Rydberg blockade on a 20-site patch of the square lattice, at detuning Δ = 0.5

20 atoms sit on a square grid of spacing 1 (dots are empty):
  .  1  2  .  .  .
  3  .  4  5  .  .
  6  7  8  9 10 11
  . 12 13 14  . 15
  .  . 16  .  . 17
  .  . 18 19 20  .
A radius of 1.2 blockades 22 pairs: 1–2, 2–4, 3–6, 4–5, 4–8, 5–9, 6–7, 7–8, 7–12, 8–9, 8–13, 9–10, 9–14, 10–11, 11–15, 12–13, 13–14, 13–16, 15–17, 16–18, 18–19, 19–20. No such pair may be doubly excited. In units of half the Rabi frequency, H = −Σ σˣᵢ − Δk on the allowed configurations, where k counts excited atoms and Δ = 0.5. Bound the lowest energy E₀.

Bounds, including those on Hψ/ψ, ⟨k⟩ and the cliques' levels, are rounded outwards (lower ones down, upper ones up). Widths come from the printed bounds.

Keeping the blockade only inside the cliques {1,2}, {3,6}, {4,5}, {7,8}, {9,14}, {10,11}, {12,13}, {15,17}, {16,18}, {19,20} enlarges the space, which can only lower the energy. Each clique is then a superatom whose drive grows as √size, with lowest level −(0.5 + √(0.25 + 4×2))/2 > −1.687, so E₀ ≥ −10×1.687 = −16.87.

Off-diagonal elements are ≤ 0, so E₀ ≥ min Hψ/ψ for any ψ > 0 (Barta). The N(k) configurations with k excitations leave at most F(k) atoms free to be excited. Take ψ = 0.84ᵏ. Then Hψ/ψ (last column) is lowest for an excited set that leaves the most free:
k | N | such a set | its free atoms | F | −k/0.84 − 0.5k − 0.84F ≥
0 | 1 | {} | {1…20} | 20 | −16.8
1 | 20 | {1} | {3…20} | 18 | −16.82
2 | 168 | {1,3} | {4,5,7…20} | 16 | −16.83
3 | 779 | {1,3,17} | {4,5,7…14,16,18,19,20} | 14 | −16.84
4 | 2199 | {1,3,11,17} | {4,5,7,8,9,12,13,14,16,18,19,20} | 12 | −16.85
5 | 3929 | {1,3,11,17,20} | {4,5,7,8,9,12,13,14,16,18} | 10 | −16.86
6 | 4484 | {1,3,5,8,12,14} | {10,11,15…20} | 8 | −16.87
7 | 3233 | {1,3,5,8,10,12,14} | {15…20} | 6 | −16.88
8 | 1424 | {1,3,5,8,10,12,14,15} | {16,18,19,20} | 4 | −16.89
9 | 351 | {1,3,5,8,10,12,14,15,16} | {19,20} | 2 | −16.9
10 | 37 | {1,3,4,7,9,11,13,17,18,20} | {} | 0 | −16.91
So this ψ gives E₀ ≥ −16.91. From above, ψ = 0.85ᵏ weights the rows by N×0.7225ᵏ ≈ 1, 14.5, 87.7, 294, 599, 774, 638, 332, 106, 18.8, 1.43. The unrounded weights give ⟨k⟩ ≥ 5.066, so E₀ ≤ −(0.5 + 2/0.85)⟨k⟩ ≤ −14.45.

Now let ψ be any function of k. Barta gives E₀ ≥ −16.87 if every ratio r(k) = ψ(k+1)/ψ(k) has F(k)r(k) ≤ 16.87 − 0.5k − k/r(k−1). Rounding each down:
  r(0) = 16.87/20 → 0.843
  r(1) = (16.87 − 0.5 − 1/0.843)/18 → 0.843
  r(2) = (16.87 − 1 − 2/0.843)/16 → 0.843
  r(3) = (16.87 − 1.5 − 3/0.843)/14 → 0.843
  r(4) = (16.87 − 2 − 4/0.843)/12 → 0.843
  r(5) = (16.87 − 2.5 − 5/0.843)/10 → 0.843
  r(6) = (16.87 − 3 − 6/0.843)/8 → 0.844
  r(7) = (16.87 − 3.5 − 7/0.844)/6 → 0.846
  r(8) = (16.87 − 4 − 8/0.846)/4 → 0.853
  r(9) = (16.87 − 4.5 − 9/0.853)/2 → 0.909
and finally 16.87 − 5 − 10/0.909 ≈ 0.87 ≥ 0. This is a tridiagonal eigenproblem with squared off-diagonals (k+1)F(k) = 20, 36, 48, 56, 60, 60, 56, 48, 36, 20. Rayleigh's upper bound replaces F(k) by its mean (k+1)N(k+1)/N(k), giving 20, 2²×168/20 ≈ 33.6, 3²×779/168 ≈ 41.7, 4²×2199/779 ≈ 45.2, 5²×3929/2199 ≈ 44.7, 6²×4484/3929 ≈ 41.1, 7²×3233/4484 ≈ 35.3, 8²×1424/3233 ≈ 28.2, 9²×351/1424 ≈ 20.0, 10²×37/351 ≈ 10.5.

Barta's and Rayleigh's bounds, each optimized separately, with parameters counted after symmetry and widths relative to the 10.0373 that driving provably gains below −5:
  ψ(k), from the two tridiagonal eigenvalues (10 parameters): [−16.8615, −14.4782], 24%
  a factor per excited atom (11 parameters, 0.1 s): [−16.8615, −15.0032], 19%
  × a function of k (20 parameters, 0.3 s): [−16.4545, −15.0049], 14%
  × a factor per free atom (29 parameters, 0.9 s): [−15.3334, −15.0343], 3.0%
  × pair factors at distance 2 in the blockade graph (39 parameters, 2 s): [−15.2666, −15.0347], 2.3%
  eigenvector (all 16,625 configurations): [−15.0374, −15.0373]

Eigenvectors also give E₀ ≥ −13.682 at Δ = 0.25 and −16.5388 at 0.75. By concavity in Δ, the ground state's ⟨k⟩ lies between 4(15.0373 − 13.682) = 5.4212 and 4(16.5388 − 15.0373) = 6.006.